Charge transfer with three strictly correlated electrons on 10 sites of a triangular lattice

A finite lattice model has three electrons, at most one per site. Along two unit vectors at 60°, the sites are A (0,0), B (1,0), C (2,0), D (1,1), E (2,1), F (0,2), G (1,2), H (0,3), J (1,3), K (0,4):

  A B C
     D E
    F G
     H J
      K

The Coulomb pair energy 120/r is rounded to w = 120, 69, 60, 45, 40, 35, 33, 30 at squared distances r² = 1, 3, 4, 7, 9, 12, 13, 16. For 0 ≤ x ≤ 0.55 the mean occupations are ρ = A 0.05 + x, B 0.1, C 0.55 − x, D 0.1 + x, E 0.3, F 0.35, G 0.6 − x, H 0.55 − x, J 0.4, K x. A plan is a mixture of configurations (lists of occupied sites) with these means, and V(x) is the least mean repulsion of any plan.

The pair energies are
    B   C   D   E   F   G   H   J   K
A 120  60  69  45  60  45  40  33  30
B     120 120  69  69  60  45  40  33
C         120 120  60  69  45  45  35
D             120 120 120  69  60  45
E                  69 120  60  69  45
F                     120 120  69  60
G                         120 120  69
H                             120 120
J                                 120

Lower bounds. For a potential u on the sites, let c be the least of repulsion minus summed u over the 120 configurations. Averaging over a plan gives V(x) ≥ c + Σ u_i ρ_i(x), a line of slope u_A + u_D + u_K − u_C − u_G − u_H. Each u below is optimal at the stated x, and a configuration that attains c is in brackets.
1. At x = 0, u = (0, 40, 49, 115, 82, 78, 133, 66, 61, 0) has c = 234 − 248 = −14 (ADG) and Σuρ = 234.85 − 133x, so V ≥ 220.85 − 133x.
2. At x = 0.55, u = (0, 33, 35, 105, 54, 81, 90, 34, 18, 0) has c = 234 − 195 = 39 (ADG) and Σuρ = 157.5 − 54x, so V ≥ 196.5 − 54x.
3. Lines 1 and 2 cross at x ≈ 0.31, where u = (0, 29, 35, 101, 68, 78, 105, 49, 33, 0) has c = 234 − 206 = 28 (ADG) and Σuρ = 183.1 − 88x, so V ≥ 211.1 − 88x.
4. Lines 1 and 3 cross at x ≈ 0.22, where u = (0, 29, 38, 101, 71, 75, 122, 63, 50, 0) has c = 234 − 223 = 11 (ADG) and Σuρ = 209.3 − 122x, so V ≥ 220.3 − 122x.
5. Lines 2 and 3 cross at x ≈ 0.43, where u = (0, 33, 44, 105, 63, 73, 91, 35, 19, 0) has c = 234 − 196 = 38 (ADG) and Σuρ = 163.9 − 65x, so V ≥ 201.9 − 65x.
6. Lines 3 and 4 cross at x ≈ 0.27, where u = (0, 29, 35, 101, 68, 78, 119, 63, 47, 0) has c = 234 − 220 = 14 (ADG) and Σuρ = 204.8 − 116x, so V ≥ 218.8 − 116x.
7. Lines 3 and 5 cross at x = 0.4, where u = (0, 33, 44, 105, 68, 73, 96, 40, 24, 0) has c = 234 − 201 = 33 (ADG) and Σuρ = 173.15 − 75x, so V ≥ 206.15 − 75x.
8. Lines 2 and 5 cross at x ≈ 0.49, where u = (0, 33, 44, 105, 63, 72, 90, 34, 18, 0) has c = 234 − 195 = 39 (ADG) and Σuρ = 162 − 63x, so V ≥ 201 − 63x.
9. Lines 3 and 7 cross at x ≈ 0.38, where u = (0, 29, 40, 101, 68, 73, 100, 44, 28, 0) has c = 234 − 201 = 33 (ADG) and Σuρ = 176.35 − 83x, so V ≥ 209.35 − 83x.

Upper bounds. At both ends, and wherever the highest line changes, a plan attains it:
x = 0: 0.45 CGH + 0.25 EFJ + 0.1 CFJ + 0.05 ADG + 0.05 BGH + 0.05 BGJ + 0.05 DEH costs 0.45·234 + 0.25·207 + 0.1·174 + 0.05·234 + 0.05·225 + 0.05·220 + 0.05·249 = 220.85.
Lines 1 and 4, x = 0.55/11 = 0.05: 0.4 CGH + 0.25 EFJ + 0.1 CFJ + 0.05 ADG + 0.05 ADJ + 0.05 BEH + 0.05 BGH + 0.05 DGK costs 0.4·234 + 0.25·207 + 0.1·174 + 0.05·234 + 0.05·162 + 0.05·174 + 0.05·225 + 0.05·234 = 214.2.
Lines 4 and 6, x = 1.5/6 = 0.25: 0.3 CFJ + 0.25 DGK + 0.2 AEH + 0.05 ADG + 0.05 ADJ + 0.05 BEH + 0.05 BGH + 0.05 EFJ costs 0.3·174 + 0.25·234 + 0.2·145 + 0.05·234 + 0.05·162 + 0.05·174 + 0.05·225 + 0.05·207 = 189.8.
Lines 6 and 3, x = 7.7/28 = 0.275: 0.275 CFJ + 0.225 DGK + 0.175 AEH + 0.075 EFJ + 0.05 ADG + 0.05 ADH + 0.05 ADJ + 0.05 BEH + 0.05 BGK costs 0.275·174 + 0.225·234 + 0.175·145 + 0.075·207 + 0.05·234 + 0.05·178 + 0.05·162 + 0.05·174 + 0.05·162 = 186.9.
Lines 3 and 9, x = 1.75/5 = 0.35: 0.2 ADJ + 0.2 CFJ + 0.15 DGK + 0.15 EFK + 0.1 AEH + 0.05 ADG + 0.05 ADH + 0.05 BEH + 0.05 BGK costs 0.2·162 + 0.2·174 + 0.15·234 + 0.15·174 + 0.1·145 + 0.05·234 + 0.05·178 + 0.05·174 + 0.05·162 = 180.3.
Lines 9 and 7, x = 3.2/8 = 0.4: 0.3 ADJ + 0.25 EFK + 0.1 ADH + 0.1 CFJ + 0.05 ADG + 0.05 BEH + 0.05 BGK + 0.05 CGK + 0.05 DGK costs 0.3·162 + 0.25·174 + 0.1·178 + 0.1·174 + 0.05·234 + 0.05·174 + 0.05·162 + 0.05·173 + 0.05·234 = 176.15.
Lines 7 and 5, x = 4.25/10 = 0.425: 0.35 ADJ + 0.25 EFK + 0.125 ADH + 0.075 CGK + 0.05 BEF + 0.05 BGK + 0.05 CFJ + 0.05 DGK costs 0.35·162 + 0.25·174 + 0.125·178 + 0.075·173 + 0.05·207 + 0.05·162 + 0.05·174 + 0.05·234 = 174.275.
Lines 5 and 8, x = 0.9/2 = 0.45: 0.4 ADJ + 0.25 EFK + 0.1 ADH + 0.05 BEF + 0.05 BGK + 0.05 CFK + 0.05 CGK + 0.05 DGK costs 0.4·162 + 0.25·174 + 0.1·178 + 0.05·207 + 0.05·162 + 0.05·155 + 0.05·173 + 0.05·234 = 172.65.
Lines 8 and 2, x = 4.5/9 = 0.5: 0.4 ADJ + 0.25 EFK + 0.1 ADK + 0.05 ADH + 0.05 BEF + 0.05 BGK + 0.05 CFK + 0.05 DGK costs 0.4·162 + 0.25·174 + 0.1·144 + 0.05·178 + 0.05·207 + 0.05·162 + 0.05·155 + 0.05·234 = 169.5.
x = 0.55: 0.4 ADJ + 0.25 EFK + 0.2 ADK + 0.05 BEF + 0.05 BGK + 0.05 DFK costs 0.4·162 + 0.25·174 + 0.2·144 + 0.05·207 + 0.05·162 + 0.05·225 = 166.8.
Mixing neighbouring plans attains it in between, so V is exact throughout. Its greatest sag below its end-to-end chord is 6.93, and relative to that the largest gap was 59% with 2 lines, 26% with 3, 9.8% with 4, 3.6% with 5 or 6 and 2.2% with 7 or 8.

At a kink two potentials are optimal, so their difference stops a combination of counts n from fluctuating:
x | slope | in every optimal plan
0.05 | −133 → −122 | 11n(AK) + 8n(FH) − 3n(D) = 8, and also n(AFHK) = 1
0.25 | −122 → −116 | n(F) − n(CEGJ) = −1
0.275 | −116 → −88 | n(GHJ) = 1
0.35 | −88 → −83 | n(C) − n(FGHJ) = −1
0.4 | −83 → −75 | n(BCD) − n(GHJ) = 0
0.425 | −75 → −65 | n(EGHJ) = 1
0.45 | −65 → −63 | n(FGHJ) = 1
0.5 | −63 → −54 | n(F) − n(CE) = 0
For any bias b between −116 and −88, V(x) − bx is least at x = 0.275.